Necessary and sufficient conditions for the tail 1/r⁶ with interior 1/r to bind

In the continuum in three dimensions, H = −∇² − g v(r) (ħ = 1, mass ½), with v(r) = 1/r for r < 1 and v(r) = 1/r⁶ beyond. For angular momenta ℓ = 0, 1, 4, 5, 6, 7 and 8, bound the coupling at which the first bound state appears.

Bounds and their coefficients are rounded outwards (lower bounds down, sufficient couplings up). The table of lower bounds and the errors come from the printed numbers.

With t = ln r and λ = ℓ + ½, a sector binds exactly when some w(t), which stands for √r times the radial function, has ∫(w′² + λ²w²) dt < g∫q w² dt, where q = r²v. Hölder's inequality and the sharp Sobolev inequality on the line then require g^p I(p) ≥ C(2λ)^(2p−1), with I(p) = ∫q^p dt and C = p^p Γ(p)²/((p − 1)^(p−1) Γ(2p)) (Glaser–Martin–Grosse–Thirring). p = 1 is Bargmann's condition.

I(1) = ∫₀¹ 1 dr + ∫₁^∞ dr/r⁵ = 1 + 1/4 = 5/4 = 1.25, so g ≥ 8λ/5
I(5/4) ≈ 1.00000, so g ≥ 2.5784λ^(6/5)
I(3/2) ≈ 0.833333, so g ≥ 2.8838λ^(4/3)
I(2) = ∫₀¹ r dr + ∫₁^∞ dr/r⁹ = 1/2 + 1/8 = 5/8 = 0.625, so g ≥ 2.9211λ^(3/2)
I(3) = ∫₀¹ r² dr + ∫₁^∞ dr/r¹³ = 1/3 + 1/12 = 5/12 ≈ 0.416667, so g ≥ 2.5853λ^(5/3)
I(4) = ∫₀¹ r³ dr + ∫₁^∞ dr/r¹⁷ = 1/4 + 1/16 = 5/16 = 0.3125, so g ≥ 2.2949λ^(7/4)
I(6) = ∫₀¹ r⁵ dr + ∫₁^∞ dr/r²⁵ = 1/6 + 1/24 = 5/24 ≈ 0.208333, so g ≥ 1.9377λ^(11/6)
p → ∞ is Hardy's bound. q peaks at r = 1, and q ≤ 1 gives g ≥ λ².

The resulting lower bounds on g are:
ℓ | p = 1 | 5/4 | 3/2 | 2 | 3 | 4 | 6 | ∞
0 | 0.800 | 1.122 | 1.144 | 1.03 | 0.814 | 0.682 | 0.543 | 0.250
1 | 2.40 | 4.19 | 4.95 | 5.36 | 5.08 | 4.66 | 4.07 | 2.25
4 | 7.20 | 15.6 | 21.4 | 27.8 | 31.7 | 31.90 | 30.5 | 20.2
5 | 8.80 | 19.9 | 27.9 | 37.6 | 44.3 | 45.3 | 44.1 | 30.2
6 | 10.4 | 24.3 | 34.9 | 48.4 | 58.5 | 60.7 | 59.9 | 42.2
7 | 12.0 | 28.9 | 42.3 | 59.9 | 74.2 | 78.0 | 77.9 | 56.2
8 | 13.6 | 33.6 | 50.0 | 72.3 | 91.5 | 97.1 | 97.9 | 72.2

As v never rises, the s wave also needs √g ∫√v dr ≥ π/2 (Calogero–Cohn), and ∫√v dr ≈ 2.50000 gives g ≥ 0.39.

Any trial w gives a sufficient coupling, the left side's integral over the right's. Calogero's has a kink at r = R, and the Sobolev optimizers are smooth.
ℓ = 0: √min(r/R, R/r) with R = 0.74 gives 1/0.74082, or 1.35. √sech(ln(r/0.63)) gives (3π/8)/0.989988, or 1.1901.
ℓ = 1: min(r/R, R/r)^(3/2) with R = 0.84 gives 3/0.41832, or 7.18. sech(3 ln(r/0.74)/2) gives 4/0.716361, or 5.584.
ℓ = 4: min(r/R, R/r)^(9/2) with R = 0.93 gives 9/0.18423, or 48.9. sech²(9 ln(r/0.85)/4) gives (72/5)/0.435375, or 33.08.
ℓ = 5: min(r/R, R/r)^(11/2) with R = 0.94 gives 11/0.15546, or 70.8. sech³(11 ln(r/0.85)/6) gives (704/35)/0.431135, or 46.66.
ℓ = 6: min(r/R, R/r)^(13/2) with R = 0.95 gives 13/0.13444, or 96.7. sech³(13 ln(r/0.87)/6) gives (832/35)/0.380353, or 62.50.
ℓ = 7: min(r/R, R/r)^(15/2) with R = 0.95 gives 15/0.11852, or 126.6. sech³(5 ln(r/0.88)/2) gives (192/7)/0.340212, or 80.63.
ℓ = 8: min(r/R, R/r)^(17/2) with R = 0.95 gives 17/0.10593, or 161. sech³(17 ln(r/0.89)/6) gives (1088/35)/0.307668, or 101.04.

A validated node count gives the true thresholds, and relative errors are measured from the middle of its interval. The table has them for the better upper bound and for the best finite p above. Its last columns share out the latter's loss, unless that is negligible, between the two inequalities, in the true state (uncertified).
ℓ | between | upper bound's error | p | its error | Hölder's share | Sobolev's
0 | 1.18139 and 1.18140 | 0.74% | 3/2 | 3.2% | 83% | 17%
1 | 5.5425 and 5.5426 | 0.75% | 2 | 3.3% | 81% | 19%
4 | 32.788 and 32.789 | 0.89% | 4 | 2.7% | 77% | 23%
5 | 46.366 and 46.367 | 0.63% | 4 | 2.3% | 79% | 21%
6 | 62.137 and 62.138 | 0.58% | 4 | 2.3% | 79% | 21%
7 | 80.083 and 80.084 | 0.68% | 4 | 2.6% | 77% | 23%
8 | 100.190 and 100.191 | 0.85% | 6 | 2.3% | 76% | 24%